When does the finite-range well r(1 − r²)² first bind in the s wave? Pointwise and averaged bounds

Take H = −∇² − g v(r) (ħ = 1, mass ½) in the continuum in three dimensions, with v(r) = r(1 − r²)² for r < 1 and v = 0 beyond. Bound states with ℓ = 0 appear at g = g₁, g₂, …. Write the radial function at zero energy as f, and bound g₁ by iterating from f₀ = 1. Compare the start 1 − r²/3, and the case of ℓ = 1.

Bounds are rounded outwards (lower ones down, upper ones up), and Temple's parameter ρ is rounded down. Errors and gaps come from the printed numbers.

Let h = Gf be the bounded solution of −h″ − 2h′/r = v f on r ≤ 1 with h′(1) = −h(1), which joins on to the radial function 1/r outside. G has a positive kernel and eigenvalues 1/gⱼ, so g₁ lies between the extremes of f/Gf for any positive f (Collatz–Wielandt). Put fₙ₊₁ = Gfₙ.

v f₀ = r − 2r³ + r⁵
f₁ = 8/105 − r³/12 + r⁵/15 − r⁷/56
f₀/f₁ has its minimum 1/(8/105) = 105/8 = 13.125 at r = 0, and has its maximum 1/(1/24) = 24 at r = 1. Indeed f₀ − (105/8)f₁ = r³(70 − 56r² + 15r⁴)/64 ≥ 0.
v f₁ = 8r/105 − 16r³/105 − r⁴/12 + 8r⁵/105 + 7r⁶/30 − 197r⁸/840 + 43r¹⁰/420 − r¹²/56
f₂ = 431/88200 − 2r³/315 + 8r⁵/1575 + r⁶/504 − r⁷/735 − 7r⁸/2160 + 197r¹⁰/92400 − 43r¹²/65520 + r¹⁴/11760
f₁/f₂ has its minimum (8/105)/(431/88200) = 6720/431 ≈ 15.592 at r = 0, and has its maximum (1/24)/(346/135135) = 45045/2768 ≈ 16.273 at r = 1. Then f₃ is found in the same way, but not written out.

G is symmetric, so aᵢ₊ⱼ = ∫₀¹ r² v fᵢ fⱼ dr depends only on i + j, and each aₖ/aₖ₊₁ is a Rayleigh quotient above g₁.
a₀ = 1/4 − 1/3 + 1/8 = 1/24 ≈ 0.04166667
a₁ = 2/105 − 8/315 − 1/84 + 1/105 + 7/270 − 197/9240 + 43/5460 − 1/840 = 346/135135 ≈ 0.002560403, a₀/a₁ = 45045/2768 ≈ 16.27348
a₂ = 36329/227026800 ≈ 0.0001600208, a₁/a₂ = 581280/36329 ≈ 16.00044
a₃ ≈ 0.00001001570, a₂/a₃ ≈ 15.97699
a₄ ≈ 6.269726×10⁻⁷, a₃/a₄ ≈ 15.97470

Temple's inequality needs a number ρ ≤ g₂. Here Tr G = ∫₀¹ r v dr = 8/105 ≈ 0.076190, so g₁ ≤ a₁/a₂ ≤ 16.01 gives g₂ ≥ 1/(8/105 − 1/16.01) ≥ 72.8. With ρ = 72.8, g₁ ≥ (ρaₖ₊₁ − aₖ)/(ρaₖ₊₂ − aₖ₊₁) if the numerator is positive, and k = 0 gives about 0.144731/0.00908911. The row for fₙ gives the extremes of fₙ₋₁/fₙ, and then Temple's lower and Rayleigh's upper bound from the unrounded moments up to a₂ₙ, each pair with its relative gap.

iterate | least ratio | greatest | gap/g₁ | Temple | Rayleigh | gap/g₁
f₁ | 13.1 | 24.0 | 68% | 15.923 | 16.001 | 0.49%
f₂ | 15.59 | 16.28 | 4.3% | 15.97405 | 15.97470 | 0.0041%
f₃ | 15.930 | 16.001 | 0.44% | 15.9744360 | 15.9744428 | 0.000043%

A validated node count gives 15.97443997 < g₁ < 15.97443998, and g₂ ≈ 155.0. Measured from the middle of that interval, the last step divided the least ratio's error by 8.7 and Rayleigh's by 92. Knowing g₂ ≥ 154 would raise Temple's bound at f₂ to 15.9744335, and cut its error from 0.0024% to 0.000041%.

Starting instead from f₀ = 1 − r²/3:
v f₀ = r − 7r³/3 + 5r⁵/3 − r⁷/3
f₁ = 64/945 − r³/12 + 7r⁵/90 − 5r⁷/168 + r⁹/270
f₀/f₁ has an interior minimum just above 14.7 at r ≈ 0.19, and has its maximum (2/3)/(13/360) = 240/13 ≈ 18.462 at r = 1.
v f₁ = 64r/945 − 128r³/945 − r⁴/12 + 64r⁵/945 + 11r⁶/45 − 677r⁸/2520 + 533r¹⁰/3780 − 281r¹²/7560 + r¹⁴/270
f₂ = 1513/352800 − 16r³/2835 + 64r⁵/14175 + r⁶/504 − 8r⁷/6615 − 11r⁸/3240 + 677r¹⁰/277200 − 41r¹²/45360 + 281r¹⁴/1587600 − r¹⁶/73440
f₁/f₂ has its minimum (64/945)/(1513/352800) = 71680/4539 ≈ 15.792 at r = 0, and has its maximum (13/360)/(5941/2650725) = 58905/3656 ≈ 16.112 at r = 1.
a₀ = 1/4 − 4/9 + 11/36 − 4/45 + 1/108 = 17/540 ≈ 0.03148148
a₁ = 1285168/654729075 ≈ 0.001962900, a₀/a₁ = 82447365/5140672 ≈ 16.03825
a₂ ≈ 0.0001228326, a₁/a₂ ≈ 15.98029
So a₁/a₂ gives g₁ ≤ 15.9803, an error of 0.037% instead of 0.17%, and f₁/f₂ lies between 15.79 and 16.12, a gap of 2.1% instead of 4.3%.

For ℓ = 1, the radial function is r f, −h″ − 4h′/r = v f with h′(1) = −3h(1), and aᵢ₊ⱼ = ∫₀¹ r⁴ v fᵢ fⱼ dr. From f₀ = 1:
v f₀ = r − 2r³ + r⁵
f₁ = 8/315 − r³/18 + r⁵/20 − r⁷/70
f₀/f₁ has its minimum 1/(8/315) = 315/8 = 39.375 at r = 0, and has its maximum 1/(1/180) = 180 at r = 1. Indeed f₀ − (315/8)f₁ = r³(70 − 63r² + 18r⁴)/32 ≥ 0.
v f₁ = 8r/315 − 16r³/315 − r⁴/18 + 8r⁵/315 + 29r⁶/180 − 107r⁸/630 + 11r¹⁰/140 − r¹²/70
f₂ = 479/1058400 − 4r³/2835 + 2r⁵/1575 + r⁶/972 − 4r⁷/11025 − 29r⁸/15840 + 107r¹⁰/81900 − 11r¹²/25200 + r¹⁴/16660
f₁/f₂ has its minimum (8/315)/(479/1058400) = 26880/479 ≈ 56.117 at r = 0, and has its maximum (1/180)/(1132/14768325) = 328185/4528 ≈ 72.479 at r = 1.
a₀ = 1/6 − 1/4 + 1/10 = 1/60 ≈ 0.01666667
a₁ = 4/945 − 2/315 − 1/162 + 4/1575 + 29/1980 − 107/8190 + 11/2100 − 1/1190 = 1132/4922775 ≈ 0.0002299516, a₀/a₁ = 328185/4528 ≈ 72.47902
a₂ ≈ 3.4813614×10⁻⁶, a₁/a₂ = 18256896/276401 ≈ 66.05221
a₃ ≈ 5.3668037×10⁻⁸, a₂/a₃ ≈ 64.86843
a₄ ≈ 8.3075320×10⁻¹⁰, a₃/a₄ ≈ 64.60166
Tr G = 8/315 ≈ 0.025397 and g₁ ≤ a₁/a₂ ≤ 66.06 allow ρ = 97.4. Temple's quotient at f₂ is about (1.74591×10⁻⁶)/(2.72473×10⁻⁸), so the moments give 64.07 ≤ g₁ ≤ 64.602, while f₁/f₂ lies between 56.1 and 72.5. These gaps are 0.82% and 25% of the node count's g₁ ≈ 64.52.